13 neutrons in the 0j15/2 shell with a schematic force: bounds on the lowest I = 9/2 level

13 neutrons occupy one j = 15/2 orbit, a finite basis of 16 states. In MeV,
H = −2 n₀ + 3 n₄ + 2 n₆ − 3 n₈ + n₁₀ + n₁₂ + 3 n₁₄,
where n_J counts the pairs of angular momentum J = 0, 2, …, 14. Bound E, the lowest of the two levels with total spin I = 9/2.

Bounds are rounded outwards (lower ones down, upper ones up). Gaps and percentages come from the printed numbers.

⟨H⟩ depends only on the mean n_J ≥ 0, so minimizing it under any conditions that every state obeys bounds E from below. There are 13·12/2 = 78 pairs, so E ≥ 78·(−3) = −234. Written as a sum over pairs, I² fixes X = 6 n₂ + 20 n₄ + 42 n₆ + 72 n₈ + 110 n₁₀ + 156 n₁₂ + 210 n₁₄ at I(I + 1) + 13·11·j(j + 1) = 99/4 + 36465/4 = 9141. These sum rules give −80.74, at n₈ ≈ 52.46 and n₁₄ ≈ 25.54.

The square of the rank-k multipole operator (k = 2, …, 15) can't be negative. Recoupled into pairs, it is G_k = 13 + 2 Σ R_k(J) n_J ≥ 0, with R_k(J) = −16{15/2 15/2 J; 15/2 15/2 k} (a 6j symbol). The three holes form pairs too. In a channel of w = 2J + 1 states, reordering the operators counts h_J = n_J + w(1 − 2·13/16) ≥ 0 of them, so n₀ ≥ 5/8, n₂ ≥ 25/8, n₄ ≥ 45/8, n₆ ≥ 65/8, n₈ ≥ 85/8, n₁₀ ≥ 105/8, n₁₂ ≥ 125/8 and n₁₄ ≥ 145/8. With v particles unpaired (the seniority), the quasi-spin Casimir gives n₀ = (13 − v)(5 − v)/32. Only v = 3 occurs here, so n₀ = 5/8.

Of these 23 inequalities the minimum violates twelve. Each step imposes the violated one that raises the bound most. Only the closest runners-up are named, and bounds come from the unrounded minima.
1. Imposing n₆ ≥ 65/8 gives E ≥ −29.52, at n₆ = 65/8, n₈ = 979/23 and n₁₄ ≈ 27.31. In its place, n₄ ≥ 45/8 would give −34.28, G₁₃ (which was −13) would give −41.40 and G₈ (which was −25) would give −45.43.
2. Imposing n₄ ≥ 45/8 gives E ≥ 16.95, at n₄ = 45/8, n₆ = 65/8, n₈ ≈ 34.82 and n₁₄ ≈ 29.43. In its place, G₁₃ (which was −15) would give 13.57, n₁₀ ≥ 105/8 would give 1.29 and G₁₂ (which was −17) would give −7.68.
3. Imposing n₁₀ ≥ 105/8 gives E ≥ 47.76, at n₄ = 45/8, n₆ = 65/8, n₈ ≈ 25.31, n₁₀ = 105/8 and n₁₄ ≈ 25.82. In its place, n₂ ≥ 25/8 would give 35.29.
4. Imposing n₂ ≥ 25/8 gives E ≥ 66.10, at n₂ = 25/8, n₄ = 45/8, n₆ = 65/8, n₈ ≈ 20.69, n₁₀ = 105/8 and n₁₄ ≈ 27.31. In its place, G₁₃ (which was −4.5) would give 55.86.
5. G₁₂ = 13 + (1114350 n₀ − 476330 n₂ + 180550 n₄ + 144670 n₆ − 414330 n₈ − 174930 n₁₀ − 17058 n₁₂ − 330 n₁₄)/557175 is −5.26 there. Imposing G₁₂ ≥ 0 gives E ≥ 73.04, at n₀ ≈ 1.68, n₂ = 25/8, n₄ = 45/8, n₆ = 65/8, n₈ ≈ 18.13, n₁₀ = 105/8 and n₁₄ ≈ 28.19. In its place, n₁₂ ≥ 125/8 would give 71.54.
6. Imposing n₁₂ ≥ 125/8 gives E ≥ 73.11, at n₀ ≈ 0.379, n₂ = 25/8, n₄ = 45/8, n₆ = 65/8, n₈ ≈ 14.00, n₁₀ = 105/8, n₁₂ = 125/8 and n₁₄ ≈ 18.00. In its place, G₅ (which was −24) would give 73.10.
7. Imposing n₀ ≥ 5/8 gives E ≥ 74.12, at n₀ = 5/8, n₂ = 25/8, n₄ = 45/8, n₆ = 65/8, n₈ = 109/8, n₁₀ = 105/8, n₁₂ = 125/8 and n₁₄ = 145/8. In its place, n₁₄ ≥ 145/8 would give 74.12.
Now all 23 hold, and G₁₂ is no longer tight. The linear program's multipliers give a certificate, in which no term after the first is negative in this sector. Using Σ n_J = 78,
H = 593/8 + (145/23) h₆ + (190/23) h₄ + (54/23) h₁₀ + (135/23) h₂ + (8/23) h₁₂ + (95/23) h₀ + (1/23) (X − 9141) ≥ 593/8.
Leaving out one group at a time, the linear program falls to 65.74 without the hole pairs, and can spare seniority, the even-rank G_k or the odd-rank G_k.

Trial states in this sector bound E from above. One of greatest G₂, with n_J ≈ 0.63, 3.13, 6.82, 8.86, 10.71, 13.13, 16.62, 18.13, gives E ≤ 88.92. The best I = 9/2 vector in 25 determinants (20 ms), with n_J ≈ 0.63, 3.13, 5.85, 8.52, 12.42, 13.70, 15.64, 18.13, gives E ≤ 79.79. The best vector's excess of 5.67 MeV over 74.12 comes from the certificate's terms (multiplier times value in the unrounded state), led by (145/23)·0.393 for h₆ (44%), (190/23)·0.221 for h₄ (32%) and (54/23)·0.579 for h₁₀ (24%).

For O of the form a†a†a† (T1) or a†a†a (T2), the three-body terms of O†O + OO† ≥ 0 cancel, which leaves 40 matrix conditions on the n_J, of size ≤ 8. Step 7 violates seven, above all T2 at rank 23/2. With all 40, a minimum (uncertified) has n_J ≈ 0.63, 3.13, 5.63, 8.26, 13.39, 13.22, 15.63, 18.13.
conditions | E ≥ | gap | time
sum rules | −80.74 | 2410% | <1 ms
linear program | 74.12 | 85% | 2 ms
+ T1 | 74.12 | 85% | 20 ms
+ T2 | 75.18 | 69% | 50 ms
Gaps to the upper bound are shares of the 6.66 MeV of binding below 86.45, the mean energy of all states. So 75.18 ≤ E ≤ 79.79 MeV, with the lower bound from the T2 row, whose own certificate isn't printed.

Adding ⟨H⟩ ≤ 79.79 and extremizing each n_J encloses its mean in the true lowest state.
J | linear program | + T1, T2
0 | 0.62 to 0.63 | 0.62 to 0.63
2 | 3.12 to 4.10 | 3.12 to 4.08
4 | 5.62 to 6.32 | 5.62 to 6.32
6 | 8.12 to 9.03 | 8.12 to 9.03
8 | 11.97 to 13.63 | 11.97 to 13.41
10 | 13.12 to 14.12 | 13.12 to 14.12
12 | 15.62 to 16.35 | 15.62 to 16.35
14 | 18.12 to 18.59 | 18.12 to 18.54